Moments of a positive wave function for a sextic potential on the line

(a) A particle on the line has H = −d²/dx² + V with V = x⁶/4 + 2x⁴ − x² (ħ²/2m = 1). E₀ is its lowest energy among odd states. Enclose E₀ by the method of Handy and Bessis, with no trial state.
(b) As in (a), with V = x⁶/4 + 2x⁴ − 2x².
(c) As in (a), with V = x⁶/4 + 2x⁴ − 6x².

Bounds are rounded outwards (lower ones down, upper ones up). Gaps and percentages come from the rounded numbers as printed.

(a) Writing ψ = xf(|x|) makes f a radial function in 3 dimensions, with ∇²f = f″ + 2f′/x and weight x². Below, x stands for |x|.

The lowest eigenfunction f is positive, so μₙ = (x²ⁿ e^(−x⁴/8 − x²), f) are moments of a positive measure; set μ₀ = 1. Moving H onto the test function gives Eμₙ = (H(x²ⁿ e^(−x⁴/8 − x²)), f), which fixes each next moment.

Eμ₀ = 6μ₀ − 5μ₁/2 gives μ₁ = (12 − 2E)/5. Now μ₁ ≥ 0, that is E ≤ 6.

Eμ₁ = −6μ₀ + 14μ₁ − μ₂/2 gives μ₂ = (4E² − 80E + 276)/5. By Cauchy–Schwarz, μ₀μ₂ − μ₁² ≥ 0, that is 4E² − 88E + 309 ≥ 0. Its real zeros are near 4.38562 and 17.6. It is negative on [4.386, 6], so E₀ < 4.386.

Eμ₂ = −20μ₁ + 22μ₂ + 3μ₃/2 gives μ₃ = (8E³ − 336E² + 3992E − 11664)/15. By Cauchy–Schwarz, μ₁μ₃ − μ₂² ≥ 0, that is −4E⁴ + 168E³ − 2365E² + 12732E − 23031 ≥ 0. Its real zeros are near 4.355885, 5.01, 14.7 and 17.9. It is negative for E ≤ 4.3558, so E₀ > 4.3558.

Eμ₃ = −42μ₂ + 30μ₃ + 7μ₄/2 gives μ₄ = (16E⁴ − 1152E³ + 29152E² − 283008E + 769392)/105. By Cauchy–Schwarz, μ₂μ₄ − μ₃² ≥ 0, that is −4E⁶ + 312E⁵ − 9341E⁴ + 136536E³ − 1017616E² + 3638952E − 4926339 ≥ 0. Its real zeros are near 4.08, 4.357915, 9.68, 14.7, 17.7 and 27.5. It is negative on [4.358, 4.386], so E₀ < 4.358.

So 4.35580 ≤ E₀ ≤ 4.35800, a gap of 0.049% of the height above the bottom of the well (4.48). Numerically (uncertified) E₀ ≈ 4.357685. On the same scale the lower bound misses it by 0.042%, and the upper bounds 6.00000, 4.38600 and 4.35800 by 37%, 0.63% and 0.0070%.

(b) Eμ₀ = 6μ₀ − 7μ₁/2 gives μ₁ = (12 − 2E)/7. Now μ₁ ≥ 0, that is E ≤ 6.

Eμ₁ = −6μ₀ + 14μ₁ − 3μ₂/2 gives μ₂ = (4E² − 80E + 252)/21. By Cauchy–Schwarz, μ₀μ₂ − μ₁² ≥ 0, that is 4E² − 104E + 333 ≥ 0. Its real zeros are near 3.7399 and 22.3. It is negative on [3.74, 6], so E₀ < 3.74.

Eμ₂ = −20μ₁ + 22μ₂ + μ₃/2 gives μ₃ = (8E³ − 336E² + 3784E − 9648)/21. By Cauchy–Schwarz, μ₁μ₃ − μ₂² ≥ 0, that is −4E⁴ + 184E³ − 2701E² + 14652E − 25677 ≥ 0. Its real zeros are near 3.613704, 5.65, 13.6 and 23.1. It is negative for E ≤ 3.6137, so E₀ > 3.6137.

Eμ₃ = −42μ₂ + 30μ₃ + 5μ₄/2 gives μ₄ = (16E⁴ − 1152E³ + 28064E² − 253056E + 600048)/105. By Cauchy–Schwarz, μ₂μ₄ − μ₃² ≥ 0, that is −4E⁶ + 328E⁵ − 10293E⁴ + 155288E³ − 1160840E² + 3957912E − 4909491 ≥ 0. Its real zeros are near 3.43, 3.616728, 12.0, 13.6, 23.0 and 26.4. It is negative on [3.6168, 3.74], so E₀ < 3.6168.

So 3.6137 ≤ E₀ ≤ 3.6168, a gap of 0.076% of the height above the bottom of the well (4.09). Numerically (uncertified) E₀ ≈ 3.61647. On the same scale the lower bound misses it by 0.068%, and the upper bounds 6.0000, 3.7400 and 3.6168 by 58%, 3.0% and 0.0081%.

(c) Eμ₀ = 6μ₀ − 15μ₁/2 gives μ₁ = (12 − 2E)/15. Now μ₁ ≥ 0, that is E ≤ 6.

Eμ₁ = −6μ₀ + 14μ₁ − 11μ₂/2 gives μ₂ = (4E² − 80E + 156)/165. By Cauchy–Schwarz, μ₀μ₂ − μ₁² ≥ 0, that is 4E² − 168E + 189 ≥ 0. Its real zeros are near 1.157 and 40.8. It is negative on [1.2, 6], so E₀ < 1.2.

Eμ₂ = −20μ₁ + 22μ₂ − 7μ₃/2 gives μ₃ = (−8E³ + 336E² − 2952E + 1584)/1155. By Cauchy–Schwarz, μ₁μ₃ − μ₂² ≥ 0, that is 4E⁴ − 248E³ + 3485E² − 15612E + 2421 ≥ 0. Its real zeros are near 0.1608 and 44.3. It is negative on [0.17, 1.2], so E₀ < 0.17.

Eμ₃ = −42μ₂ + 30μ₃ − 3μ₄/2 gives μ₄ = (16E⁴ − 1152E³ + 23712E² − 133248E + 3312)/3465. By Cauchy–Schwarz, μ₂μ₄ − μ₃² ≥ 0, that is 4E⁶ − 392E⁵ + 13221E⁴ − 191256E³ + 1113576E² − 1864152E − 61101 ≥ 0. Its real zeros are near −0.03216, 2.80, 8.70 and 45.9. It is negative on [−0.032, 0.17], so E₀ < −0.032.

Eμ₄ = −72μ₃ + 38μ₄ + μ₅/2 gives μ₅ = (32E⁵ − 3520E⁴ + 131520E³ − 1923456E² + 8858208E + 432576)/3465. It must be positive. Its real zeros are near −0.048325, 8.68, 20.2, 33.5 and 47.7. It is negative for E ≤ −0.0484, so E₀ > −0.0484.

So −0.0484 ≤ E₀ ≤ −0.0320, a gap of 0.43% of the height above the bottom of the well (3.84). Numerically (uncertified) E₀ ≈ −0.04610. On the same scale the lower bound misses it by 0.060%, and the upper bounds 6.0000, 1.2000, 0.1700 and −0.0320 by 157%, 32%, 5.6% and 0.37%.